Casimir bounds for Ni₈Cr₄ as a 12-site fragment of the simple cubic lattice

Sites 1, 2, 3, 4, 9, 10, 11, 12 are Ni²⁺ (s = 1); sites 5, 6, 7, 8 are Cr³⁺ (s = 3/2). H = Σ J Sᵢ·Sⱼ over 16 bonds (model values, cm⁻¹):
J = 16 on 5–6, 7–8
J = 12 on 1–7, 2–8, 3–5, 4–6, 5–11, 6–12, 7–9, 8–10
J = −8 on 1–2, 3–4, 9–10, 11–12
J = 6 on 5–7, 6–8
Bound E₀, the lowest of its 1,679,616 energies, by splitting H into solvable pieces.

Bounds are rounded outwards (lower ones down, upper ones up). Gaps, the slack and its shares come from the printed numbers.

If H is a sum of pieces, E₀ is at least the sum of their lowest eigenvalues. S(A) sums the spins on the sites A, so S(A)² = Σ s(s+1) + 2Σ Sᵢ·Sⱼ. Two such spins of sizes a and b, coupled to c (written a ⊗ b → c), have S(A)·S(B) = [c(c+1) − a(a+1) − b(b+1)]/2. Images are under the 16 symmetries generated by (3 11)(4 12), (1 2)(3 4)(5 6)(7 8)(9 10)(11 12) and (1 3)(2 4)(5 7)(6 8)(9 11)(10 12).

Minimizing each bond, E₀ ≥ −4×8×1×1 − 8×12×1×(3/2 + 1) − 2×16×(3/2)×(3/2 + 1) − 2×6×(3/2)×(3/2 + 1) = −437. That would need S₅·S(3,6,7,11) = −2×2.5 − 2×3.75 = −12.5, below its minimum −9.

A star is a site with some of its neighbours. A linear program shares the couplings among stars:
  3 S₅·S(3,6,7,11) ≥ −3×(3/2)×(5 + 1) = −27; likewise S₆·S(4,5,8,12), S₇·S(1,5,8,9) and S₈·S(2,6,7,10)
  5 S₅·S(3,6,11) ≥ −5×(3/2)×(7/2 + 1) = −33.75; likewise S₆·S(4,5,12), S₇·S(1,8,9) and S₈·S(2,7,10)
  4 S₅·S(3,11) ≥ −4×(3/2)×(2 + 1) = −18; likewise S₆·S(4,12), S₇·S(1,9) and S₈·S(2,10)
  −8 S₁·S₂ ≥ −8×1×1 = −8; likewise S₃·S₄, S₉·S₁₀ and S₁₁·S₁₂
Pairs in several pieces get their full J: 5 + 4 + 3 = 12 on 1–7; 2×5 + 2×3 = 16 on 5–6; 2×3 = 6 on 5–7 (and pairs equivalent by symmetry). So E₀ ≥ −4×27 − 4×33.75 − 4×18 − 4×8 = −347. Bicliques such as S(1,8)·S(2,7) gain nothing.

S(A)², S(B)² and S(A)·S(B) commute, so mixed pieces are solvable too, bonded or not:
  −(1/5) S(1,5,6)·S(2,8,10) + (1/40) S(1,5,6)² + (9/40) S(2,8,10)² is least at 2 ⊗ 1/2 → 5/2: −(1/5)×1 + (1/40)×6 + (9/40)×(3/4) = 19/160 [8 images]
  (23/20) S₅·S(3,4,6,7,11) + (7/40) S(3,4,6,7,11)² is least at 3/2 ⊗ 4 → 5/2: (23/20)×(−15/2) + (7/40)×20 = −41/8 [8 images]
  −(3/20) S(1,9)·S(2,8,10) − (43/20) S(1,9)² + (1/10) S(2,8,10)² is least at 2 ⊗ 3/2 → 7/2: −(3/20)×3 − (43/20)×6 + (1/10)×(15/4) = −519/40 [4 images]
  −(9/10) S₅·S(1,7,8,9) + (13/40) S(1,7,8,9)² is least at 3/2 ⊗ 2 → 7/2: −(9/10)×3 + (13/40)×6 = −3/4 [4 images]
  2 S₅·S(3,6,7,11) + (3/10) S(3,6,7,11)² is least at 3/2 ⊗ 5 → 7/2: 2×(−9) + (3/10)×30 = −9 [4 images]
  (59/20) S₅·S(3,6,11) + (5/8) S(3,6,11)² is least at 3/2 ⊗ 7/2 → 2: (59/20)×(−27/4) + (5/8)×(63/4) = −1611/160 [4 images]
  −4 S₁·S(2,8) + (53/40) S(2,8)² is least at 1 ⊗ 3/2 → 5/2: −4×(3/2) + (53/40)×(15/4) = −33/32 [8 images]
  −(1/20) S₁·S₅ ≥ −(1/20)×1×(3/2) = −3/40; likewise S₂·S₆, S₃·S₇, S₄·S₈, S₅·S₉, S₆·S₁₀, S₇·S₁₁ and S₈·S₁₂
Pairs in several pieces get their full J: 2×7/20 − 2×3/20 − 2×1/5 − 2×4 = −8 on 1–2; 3/5 + 2×7/20 + 1/20 − 1/20 − 2×1/5 − 9/10 = 0 on 1–5; 7/20 + 1/20 − 2×1/5 = 0 on 1–6; 59/20 + 53/20 + 2 + 2×23/20 + 13/20 + 2×9/20 + 7/20 + 1/5 = 12 on 1–7; 5/4 + 23/20 + 13/20 + 3/5 + 2×7/20 − 3/20 − 1/5 − 4 = 0 on 1–8; 5/4 + 13/20 + 3/5 + 2×9/20 + 2×7/20 + 1/5 − 43/10 = 0 on 1–9; 2×7/20 − 2×3/20 − 2×1/5 = 0 on 1–10; 2×59/20 + 2×2 + 4×23/20 + 2×13/20 + 4×1/20 = 16 on 5–6; 2×2 + 4×23/20 − 4×1/5 − 2×9/10 = 6 on 5–7; 2×3/5 + 4×7/20 − 4×1/5 − 2×9/10 = 0 on 5–8 (and pairs equivalent by symmetry). Subtract the squares' s(s+1) terms, (61/5)×2 + (47/2)×(15/4) = 4501/40. So E₀ ≥ 8×19/160 − 8×41/8 − 4×519/40 − 4×3/4 − 4×9 − 4×1611/160 − 8×33/32 − 8×3/40 − 4501/40 = −1463/5.

Any state's mean energy bounds E₀ from above. A collinear state with 2, 3, 6, 7, 10, 11 down frustrates 1–2, 3–4, 9–10, 11–12 and gives −2×36 − 8×18 − 2×13.5 + 4×8 = −211. In a coupled state Sᵢ acts as gᵢS(A) (projection theorem), with g = 1 at first. Joining A to B adds the energy K times the product S(A)·S(B), where K = Σ J gᵢgⱼ over the bonds between them:
  Align S(1,9) to 2: g = 1/2.
  Align S(2,6,10) to 7/2: g = 2/7 for s = 1 and 3/7 for s = 3/2.
  Align S(3,7,11) to 7/2: g = 2/7 for s = 1 and 3/7 for s = 3/2.
  Align S(4,12) to 2: g = 1/2.
  Align S(5,8) to 3: g = 1/2.
  S(1,9) with S(3,7,11), 2 ⊗ 7/2 → 3/2: product (3.75 − 6 − 15.75)/2 = −9, K = 2×12×(3/7)×(1/2) = 36/7, energy −324/7; g scales by (6 − 9)/3.75 = −4/5 and 9/5.
  S(2,6,10) with S(4,12), 7/2 ⊗ 2 → 3/2: product (3.75 − 15.75 − 6)/2 = −9, K = 2×12×(3/7)×(1/2) = 36/7, energy −324/7; g scales by (15.75 − 9)/3.75 = 9/5 and −4/5.
  S(1,3,7,9,11) with S(2,4,6,10,12), 3/2 ⊗ 3/2 → 3: product (12 − 3.75 − 3.75)/2 = 2.25, K = −4×8×(−2/5)×(18/35) = 1152/175, energy 2592/175; g scales by 1/2 and 1/2.
  S(1,2,3,4,6,7,9,10,11,12) with S(5,8), 3 ⊗ 3 → 0: product (0 − 12 − 12)/2 = −12, K = 4×12×(9/35)×(1/2) + 2×16×(27/70)×(1/2) + 2×6×(27/70)×(1/2) = 513/35, energy −6156/35.
So E₀ ≤ −2×324/7 + 2592/175 − 6156/35 < −253.64, with S = 0.

method | certified E₀ | relative gap to −269.53
16 bonds | ≥ −437.00 | 62%
+ 52 stars | ≥ −347.00 | 29%
+ 5 bicliques | ≥ −347.00 | 29%
48 pieces as above | ≥ −292.60 | 8.6%
best mixed pieces found on pairs, ≤ 6 connected sites, stars or bicliques (<0.1 s) | ≥ −292.08 | 8.4%
SDP, ⟨O†O⟩ ≥ 0 for O linear in the spins (12 moments, <0.1 s) | ≥ −376.72 | 40%
SDP, O quadratic (243 moments, 0.3 s) | ≥ −275.02 | 2.0%
collinear | ≤ −211.00 | 22%
coupled | ≤ −253.64 | 5.9%
matrix-product state (80 multiplets kept, S = 0, 1 s) | ≤ −269.53 | 0

Uncertified ⟨Sᵢ·Sⱼ⟩, averaged over images, in the matrix-product state (coupled state in brackets): −0.31 (−0.46) on 1–2, −1.87 (−1.74) on 1–7, −2.35 (−2.31) on 5–6, −2.05 (−2.31) on 5–7. The last split's slack, −269.53 + 292.6 = 23.07, divides among its pieces by how far their means in that state (from unrounded correlations) exceed their minima:
piece | mean | minimum | share with images
−4 S₁·S(2,8) + 1.325 S(2,8)² | −0.14 | −33/32 | 31%
1.15 S₅·S(3,4,6,7,11) + 0.175 S(3,4,6,7,11)² | −4.61 | −5.125 | 18%
−0.2 S(1,5,6)·S(2,8,10) + 0.025 S(1,5,6)² + 0.225 S(2,8,10)² | 0.53 | 19/160 | 14%
2.95 S₅·S(3,6,11) + 0.625 S(3,6,11)² | −9.46 | −1611/160 | 11%
−0.15 S(1,9)·S(2,8,10) − 2.15 S(1,9)² + 0.1 S(2,8,10)² | −12.39 | −12.975 | 10%
2 S₅·S(3,6,7,11) + 0.3 S(3,6,7,11)² | −8.46 | −9 | 9%
−0.9 S₅·S(1,7,8,9) + 0.325 S(1,7,8,9)² | −0.38 | −0.75 | 6%
−0.05 S₁·S₅ | −0.07 | −0.075 | <0.5%
Rounding makes the shares total 99%.